How much frustration a ferromagnet on a bond-depleted simple cubic lattice survives, J = (−1, −1, J₃, −1)

Spins 1/2 sit on an infinite simple cubic lattice with 1/15 of its bonds removed. Its 3D cell has five sites (A1 to A4, B), and A1(1,0,0) is A1 shifted by (1,0,0) cells. Each cell's 14 bonds form four symmetry classes:
class 1, J₁ = −1: A1–A1(1,0,0), A2–A2(1,0,0), A3–A3(1,0,0), A4–A4(1,0,0) (making chains)
class 2, J₂ = −1: A1–B, A2–B(0,1,0), A3–B(0,1,1), A4–B(0,0,1) (making four-arm stars)
class 3, J₃ > 0: A1–A3(0,0,−1), A2–A4(0,1,0) (making dimers)
class 4, J₄ = −1: A1–A2, A1–A4, A2–A3, A3–A4 (making squares)
H = Σ J Sᵢ·Sⱼ counts each bond once, with ħ = 1. Bound J₃*, the largest J₃ at which the fully polarized state is a ground state.

Bounds are rounded outwards (lower ones down, upper ones up), and a tiny safety margin can shift even round values. Gaps come from the printed bounds.

Let p₁, p₂, p₃, p₄ average the singlet projector Π = 1/4 − S·S by class. A cell's energy exceeds the polarized state's by 4p₁ + 4p₂ − 2J₃p₃ + 4p₄. Three spins obey aΠ₁₂ + bΠ₂₃ ≥ Π₁₃/(1/a + 1/b) for a, b > 0, like conductances in series. The path A1–B–A4(0,0,−1)–A3(0,0,−1) spans a class-3 bond. Sharing each ferromagnetic coupling among that path's symmetry copies gives 1 to each of its two class-2 bonds and 2 to its one class-4 bond. So J₃* ≥ 1/(2 × 1 + 1/2) = 2/5.

To test a magnon, tilt the spins by small angles proportional to u = 1, 1, 1, 1, 0 on A1, A2, A3, A4, B, changing sign with each step along the second or third axis. A bond's Π is then proportional to (Δu)², and by class Σ(Δu)² is 0, 4 × 1² = 4, 2 × 2² = 8 and 0. So J₃* ≤ 4/8 = 1/2 = 0.5.

This optimized state lies below the polarized one for J₃ over its entry, by interval arithmetic.
state | J₃* ≤
ten unentangled spins, repeated by (1,0,0) (0,1,1) (0,1,−1), with p₃ = 0.12 | 0.536
A search for compact bound states of two, three or four magnons found none that beats one magnon.

Spread the coefficients of 4p₁ + 4p₂ − 2J₃p₃ + 4p₄ over a cluster to make an operator W, perhaps with added terms whose weights cancel over equivalent places. If W ≥ 0, then summing its symmetry copies shows that no state lies below the polarized one, so J₃* ≥ J₃. Here are four of 38 clusters tried with tuned weights, each the best trade-off of bound and simplicity in its size range:
I, a square with four of its 16 neighbours: A1, A2, A2(1,0,0), A1(1,0,0), A3(0,0,−1), A3(1,0,−1), B(0,1,0), B(1,1,0)
II, a class-3 bond with eight of its ten neighbours: A1, A3(0,0,−1), A2, A4(0,0,−1), B, B(0,1,0), A1(1,0,0), A1(−1,0,0), A3(1,0,−1), A3(−1,0,−1)
III, a square with eight of its 16 neighbours: A1, A1(1,0,0), A3(1,0,−1), A3(0,0,−1), A2, A2(1,0,0), A4(0,0,−1), A4(1,0,−1), B, B(1,0,0), B(0,1,0), B(1,1,0)
IV, a hexagon with eight of its 20 neighbours: A1, B, A3(0,−1,−1), A3(1,−1,−1), B(1,0,0), A1(1,0,0), A2(0,−1,0), A4(0,0,−1), A2(1,−1,0), A4(1,0,−1), A1(0,−1,0), A3(0,0,−1), A1(1,−1,0), A3(1,0,−1)
The table has the best J₃ at which a search by Newton's method certified each, to 0.001, with the number of free weights in brackets.
cluster | sites | equal weights | tuned weights | added pair terms | added four-site terms | gap relative to 0.500 | seconds
I | 8 | 0.399 | 0.399 (3) | 0.399 (4) | 0.399 (7) | 20% | 0.5
II | 10 | 0.284 | 0.399 (2) | none free | none free | 20% | 0.9
III | 12 | 0.399 | 0.399 (2) | 0.399 (3) | not run | 20% | 0.7
IV | 14 | 0.399 | 0.399 (3) | 0.399 (8) | not run | 20% | 3

At J₃ = 0.39, number the sites of I from 1 to 8 and share out these weights evenly:
Π, class 1, total 4: 1.3 over 1–4; 1.4 over 2–3; 1.3 over 5–6
Π, class 2, total 4: 2 over 2–7, 3–8; 2 over 5–7, 6–8
Π, class 3, total −0.78: −0.78 over 1–5, 4–6
Π, class 4, total 4: 4 over 1–2, 3–4
Interval Cholesky factorization proves W ≥ 0.0084 outside the polarized multiplet, where it vanishes, so J₃* ≥ 0.39. The table's 0.399 comes from a separate certificate at that J₃, with equal weights.

No cluster here improves on the 0.4 found by hand. So 0.400 ≤ J₃* ≤ 0.500. No state tried beats the single magnon's 0.500, but the bounds leave room for one.